Weighted clusters for the spin-1/2 Heisenberg model in a field on the Cairo pentagonal lattice, J = (0.3, 1), h = 0.4

Spins 1/2 sit on the infinite Cairo pentagonal lattice (the dual of the tiling 3².4.3.4). Its 2D cell has six sites (A1, A2, B1 to B4), and B2(0,−1) is B2 shifted by (0,−1) cells. Each cell's ten bonds form two symmetry classes:
class 1, J₁ = 0.3: A1–B1, A1–B2(0,−1), A1–B3, A1–B4, A2–B1(1,0), A2–B2, A2–B3, A2–B4(1,1) (making a connected net)
class 2, J₂ = 1: B1–B2, B3–B4(1,0) (making dimers)
H = Σ J Sᵢ·Sⱼ − h Σ Sᶻᵢ counts each bond once, with h = 0.4 and ħ = 1. Bound the ground-state energy per site, e.

Bounds are rounded outwards (lower ones down, upper ones up), and the levels in the term-by-term sum down. Gaps and percentages come from the printed numbers.

Let c₁, c₂ be the means of ⟨S·S⟩ over each class and m(A), m(B) those of ⟨Sᶻ⟩ over each letter's sites. Then e = 0.4 c₁ + (1/3)c₂ − (2/15)m(A) − (4/15)m(B). Let each bond take the field (1/3)|J| from an A site and 0.25 |J| from a B site. One bond splits by its total Sᶻ, with levels −0.075 ± √(0.15² + 0.0125²), −0.0125, 0.1625 in class 1; −0.75, 0.25, 0, 0.5 in class 2. Term by term, e ≥ −(4/3) × 0.2256 − (1/3) × 0.75 = −0.5508.

Any state bounds e from above. These repeat a unit along the given cell vectors, perhaps with commuting or disjoint gates on top, so that interval arithmetic can evaluate them on the infinite lattice.
optimized unit | repeated by | e ≤
twelve unentangled spins | (1,1) (1,−1) | −0.1868
twelve spins with 20 commuting gates exp(−iθSᶻSᶻ), one a bond, in local axes | (1,1) (1,−1) | −0.3201
two 12-site clusters | (2,0) (0,2) | −0.3247
one 12-site cluster joined by three 4-site gates | (1,1) (1,−1) | −0.3289

For Anderson's cluster bound, spread one cell's total couplings, 2.4 for c₁, 2 for c₂, −0.8 for m(A) and −1.6 for m(B), over the matching terms in a cluster, to make an operator W. Averaged over its symmetry copies, ⟨W⟩ = 6e in the ground state, so e ≥ λ/6 for its lowest eigenvalue λ. The weights can be tuned, and other terms added with weights that cancel over equivalent places, since neither changes that average. These are six of 50 clusters tried with tuned weights, each the best trade-off of bound and simplicity in its size range, except IV, picked as a weaker contrast:
I, a class-2 bond with three of its four neighbours: B1, B2, A2(−1,0), A1, A1(0,1)
II, B1 with two of its three neighbours and four further sites: B1, A1, A2(−1,0), B4, B3(−1,0), A1(−1,0), A2(−1,−1)
III, a class-2 bond with its four neighbours and two further sites: B1, B2, A1, A2, A1(0,1), A2(−1,0), B3, B4(0,1)
IV, A1 with its four neighbours and four further sites: A1, B1, B3, B4, B2(0,−1), B2, B1(0,−1), B3(−1,0), B4(1,0)
V, a class-2 bond with its four neighbours and six further sites: B1, B2, A1, A2, A1(0,1), A2(−1,0), B3, B4(0,1), B4, B3(−1,0), B3(0,1), B4(1,1)
VI, a class-2 bond with its four neighbours and eight further sites: B1, B2, A1, A2, A1(0,1), A2(−1,0), B3, B4(0,1), B4(1,0), B3(−1,1), B4, B3(−1,0), B3(0,1), B4(1,1)

The table has certified lower bounds on e, with the number of free weights in brackets. The gap is from a row's best bound to the best trial state's energy, relative to that energy's magnitude, 0.3289.
cluster | sites | bonds by class | equal weights | tuned weights | added pair terms | added three-site terms | gap | seconds
I | 5 | 3+1 | −0.3506 | −0.3418 (5) | −0.3364 (15) | −0.3361 (33) | 2.2% | 0.2
II | 7 | 6+1 | −0.3718 | −0.3336 (4) | −0.3318 (14) | −0.3317 (35) | 0.85% | 0.8
III | 8 | 8+1 | −0.3830 | −0.3326 (2) | −0.3318 (6) | −0.3317 (9) | 0.85% | 1
IV | 9 | 4+4 | −0.3760 | −0.3540 (1) | −0.3458 (5) | −0.3400 (11) | 3.4% | 1
V | 12 | 12+3 | −0.3595 | −0.3310 (5) | −0.3308 (17) | −0.3306 (40) | 0.52% | 8
VI | 14 | 12+5 | −0.3466 | −0.3307 (7) | −0.3306 (27) | not run | 0.52% | 18
On V, tuned weights close 93% of the gap from −0.3595, added pair terms 0.65% and added three-site terms 0.65%. The 8 sites of III beat the 9 of IV by 0.0083.

Number the sites of V from 1 to 12. Each row's terms share its weight evenly.
for | terms | equal weight | mean in a ground state of that W | tuned weight
c₁ | 1–3, 1–6, 2–4, 2–5 | 0.8 | −0.054 | 2.07
c₁ | 3–7, 4–7, 5–8, 6–8 | 0.8 | −0.484 | 0.15
c₁ | 3–9, 4–12, 5–11, 6–10 | 0.8 | −0.093 | 0.18
c₂ | 1–2 | 2/3 | −0.726 | 1.86
c₂ | 9–10, 11–12 | 4/3 | −0.725 | 0.14
m(A) | 3, 4, 5, 6 | −0.8 | 0.308 | −0.8
m(B) | 1, 2 | −0.4 | 0.007 | −1.22
m(B) | 7, 8 | −0.4 | −0.137 | −0.08
m(B) | 9, 10, 11, 12 | −0.8 | 0.007 | −0.3
Equal weights let c₁ be −0.484 on 3–7 but −0.054 on the equivalent 1–3. Tuning gives these two terms the weights 0.038 and 0.52, and both means become −0.070 in a mixture of the tuned W's lowest states. For total Sᶻ = 0, 1, 2, 3, 4, W's lowest levels are −1.9382, −1.9847, −1.9860, −1.9848, −1.9698, and no other sector goes below the least of them. With these rounded weights, interval Cholesky factorization proves W ≥ −1.9861, so e ≥ −0.3311. The table's −0.3310 comes from a separate certificate, with the weights tuned to seven decimals.

That optimum still tells apart operators that the lattice makes equivalent. Added terms equalize the set below, the best of up to four tried, using one of the twelve further free weights.
added terms | mean beforehand | weight
Sᶻ₁Sᶻ₇, Sᶻ₁Sᶻ₈, Sᶻ₂Sᶻ₇, Sᶻ₂Sᶻ₈ | 0.0004 | −0.877
Sᶻ₁Sᶻ₉, Sᶻ₁Sᶻ₁₀, Sᶻ₂Sᶻ₁₁, Sᶻ₂Sᶻ₁₂ | 0.002 | 0.877
The nine earlier weights are now 2.039, 0.156, 0.205, 1.798, 0.202, −0.8, −1.103, −0.066, −0.431. With this rounding, W ≥ −1.9852, so e ≥ −0.3309, a gain of 0.0002. The table's −0.3308 comes from a separate certificate, with all 17 free weights tuned to seven decimals.

The best lower bound is the table's entry for V with added three-site terms, whose certificate isn't printed. So −0.3306 ≤ e ≤ −0.3289. Diagonalizing 12 sites with periods (1,1) (1,−1) gives an uncertified −0.3299.

Retuning cluster V, without added terms, at other values of h gives these bounds, beside its uncertified means:
h | e ≥ | c₁ | c₂ | m(A) | m(B)
0 | −0.2976 | −0.22 | −0.63 | 0.00 | 0.00
0.2 | −0.3056 | −0.18 | −0.65 | 0.23 | 0.01
0.6 | −0.3651 | −0.07 | −0.70 | 0.47 | 0.02
0.8 | −0.3994 | −0.07 | −0.70 | 0.46 | 0.03
1.2 | −0.4688 | −0.08 | −0.67 | 0.45 | 0.04
Used as a trial state at another h, the original ground state has energy e + (−(1/3)m(A) − (2/3)m(B))(h − 0.4), which can't be below that row's bound. Since e ≤ −0.3289, h = 1.2 gives (1/3)m(A) + (2/3)m(B) ≤ (−0.4688 + 0.3289)/(−0.8) ≤ 0.175 and h = 0.2 gives (1/3)m(A) + (2/3)m(B) ≥ (−0.3056 + 0.3289)/0.2 ≥ 0.116.